A one-dimensional cluster ABCD with contact forces

The real line holds one particle A of mass 2, one particle B of mass 1, one particle C of mass 1 and one particle D of mass 1. H = Σpᵢ²/2mᵢ + Σgᵢⱼδ(xᵢ − xⱼ) over six pairs (ħ = 1), where g(AB) = −2, g(AC) = −2, g(AD) = 1, g(BC) = 1, g(BD) = 1 and g(CD) = −1. Is ABCD stable, and where is the bottom E of its spectrum?

Decimal bounds are rounded outwards (lower ones down, upper ones up). Percentages come from the printed bounds.

A pair of reduced mass μ has the cusp exp(−κ|x|), with κ = −μg: κ(AB) = 2 × 2/3 = 4/3, κ(AC) = 2 × 2/3 = 4/3, κ(AD) = −1 × 2/3 = −2/3, κ(BC) = −1 × 1/2 = −1/2, κ(BD) = −1 × 1/2 = −1/2 and κ(CD) = 1 × 1/2 = 1/2. So AB is bound at −½ × 4/3 × 2 = −4/3, AC is bound at −½ × 4/3 × 2 = −4/3 and CD is bound at −½ × 1/2 × 1 = −1/4.

Hall–Post: the internal kinetic energy is the sum of the pairs' relative ones with weights (mᵢ + mⱼ)/5, and each weight divides that pair's energy. Dropping the AD, BC and BD repulsion leaves E ≥ −(4/3)/(3/5) − (4/3)/(3/5) − (1/4)/(2/5) = −365/72 ≥ −5.0695.

Barta: E is at least the least Hψ/ψ of any positive ψ. The product ψ of the six cusps cancels every δ, and decays in each gap at the rate a = Σκ of the pairs spanning it. With vᵢ = −∂ᵢ ln ψ/mᵢ, the twelve orderings up to reflection have
ordering | a | v | Hψ/ψ = −Σ½mv²
ABCD | 2, −1/3, −2/3 | −1, 7/3, 1/3, −2/3 | −4
ABDC | 2, −1/3, 4/3 | −1, 7/3, −5/3, 4/3 | −6
ACBD | 2, 2/3, −2/3 | −1, 4/3, 4/3, −2/3 | −3
ACDB | 2, 2/3, 1/3 | −1, 4/3, 1/3, 1/3 | −2
ADBC | 2, 8/3, 4/3 | −1, −2/3, 4/3, 4/3 | −3
ADCB | 2, 8/3, 1/3 | −1, −2/3, 7/3, 1/3 | −4
BACD | 1/3, −1/3, −2/3 | −1/3, 1/3, 1/3, −2/3 | −4/9
BADC | 1/3, −1/3, 4/3 | −1/3, 1/3, −5/3, 4/3 | −22/9
BCAD | 1/3, 8/3, −2/3 | −1/3, −7/3, 5/3, −2/3 | −52/9
BDAC | 1/3, 2/3, 4/3 | −1/3, −1/3, −1/3, 4/3 | −10/9
CABD | 4/3, 2/3, −2/3 | −4/3, 1/3, 4/3, −2/3 | −19/9
CBAD | 4/3, 8/3, −2/3 | −4/3, −4/3, 5/3, −2/3 | −43/9
The least value, in ABDC, proves E ≥ −6. The rate between D and ABC is −2/3, so ψ is not normalizable and is no trial state.

The v need not be a gradient. Squaring ∂ᵢ + mᵢvᵢ proves E ≥ −max Σ½mv² whenever the separation speeds of two neighbours, before and after their exchange, add up to at least −2g: 4 for AB, 4 for AC, −2 for AD, −2 for BC, −2 for BD and 2 for CD. The optimum rounds to this, with v reversed and negated in mirror images.
ordering | v | Σ½mv²
ABCD | −1.05, 1.52, 0.07, 0.5 | 2.38515
ABDC | −0.77, 1.53, −0.79, 0.78 | 2.3796
ACBD | −1.07, 1.35, 0.8, 0 | 2.37615
ACDB | −1.02, 0.91, 0.84, 0.31 | 1.8553
ADBC | −0.32, −0.43, 0.54, 0.55 | 0.4919
ADCB | −0.38, −0.89, 1.41, 0.25 | 1.56575
BACD | −1.62, −0.19, 1.19, 0.8 | 2.37635
BADC | −1.13, 0.57, −1.19, 1.2 | 2.3914
BCAD | −0.37, −1.62, 1, 0 | 2.38065
BDAC | −0.45, −0.45, −0.43, 1.75 | 1.91865
CABD | −1.56, 0.02, 1.53, 0 | 2.38765
CBAD | −0.68, −1.43, 1.06, 0 | 2.37725
In BCAD, for instance, BC has −1.25 − 0.75 = −2 with CBAD, CA has 2.62 + 1.38 = 4 with BACD and AD has −1 − 0.51 = −1.51 with BCDA. Hence E ≥ −2.3914.

For an upper bound, let the rate in a gap depend freely on the two groups that it separates: a = 2.4 for A–BCD, 1.1 for B–ACD, 1.1 for C–ABD, 0.01 for D–ABC, 1.1 for AB–CD, 1.1 for AC–BD and 2.4 for AD–BC.
ordering | probability | v | Σ½mv² | contacts Σga
ABCD | 0.1186 | −1.2, 1.3, 1.09, 0.01 | 2.879 | −4.8 + 1.1 − 0.01 = −3.71
ABDC | 0.0011 | −1.2, 1.3, 0, 1.1 | 2.890 | −4.8 + 1.1 − 1.1 = −4.8
ACBD | 0.1186 | −1.2, 1.3, 1.09, 0.01 | 2.879 | −4.8 + 1.1 + 0.01 = −3.69
ACDB | 0.0011 | −1.2, 1.3, 0, 1.1 | 2.890 | −4.8 − 1.1 + 1.1 = −4.8
ADBC | 0.0005 | −1.2, 0, 1.3, 1.1 | 2.890 | 2.4 + 2.4 + 1.1 = 5.9
ADCB | 0.0005 | −1.2, 0, 1.3, 1.1 | 2.890 | 2.4 − 2.4 + 1.1 = 1.1
BACD | 0.2588 | −1.1, 0, 1.09, 0.01 | 1.199 | −2.2 − 2.2 − 0.01 = −4.41
BADC | 0.0024 | −1.1, 0, 0, 1.1 | 1.210 | −2.2 + 1.1 − 1.1 = −2.2
BCAD | 0.1186 | −1.1, −1.3, 1.195, 0.01 | 2.878 | 1.1 − 4.8 + 0.01 = −3.69
BDAC | 0.0024 | −1.1, 0, 0, 1.1 | 1.210 | 1.1 + 1.1 − 2.2 = 0
CABD | 0.2588 | −1.1, 0, 1.09, 0.01 | 1.199 | −2.2 − 2.2 + 0.01 = −4.39
CBAD | 0.1186 | −1.1, −1.3, 1.195, 0.01 | 2.878 | 1.1 − 4.8 + 0.01 = −3.69
The unrounded entries give E ≤ −2.0416, and sums of 3, 8 and 24 such functions give −2.0679, −2.0916 and −2.1083 (1.0 s).

Against E ≤ −2.1083, relative gaps are 140% for Hall–Post, 185% for Barta and 13% for the unrounded v, whose bound is −2.3819 (20 ms). Dropping the AD repulsion lowers that to −2.413. Dropping the BC repulsion lowers that to −2.858. Dropping the BD repulsion costs less than 0.002.

The same bound on the fragments gives thresholds of at least −2.2500 for D + ABC, −19/12 for AB + CD, at least −1.4697 for B + ACD, at least −1.3334 for C + ABD, −4/3 for AC + BD, at least −0.2500 for A + BCD and 0 for AD + BC. The upper bound is not below the value for D + ABC, so stability is left open.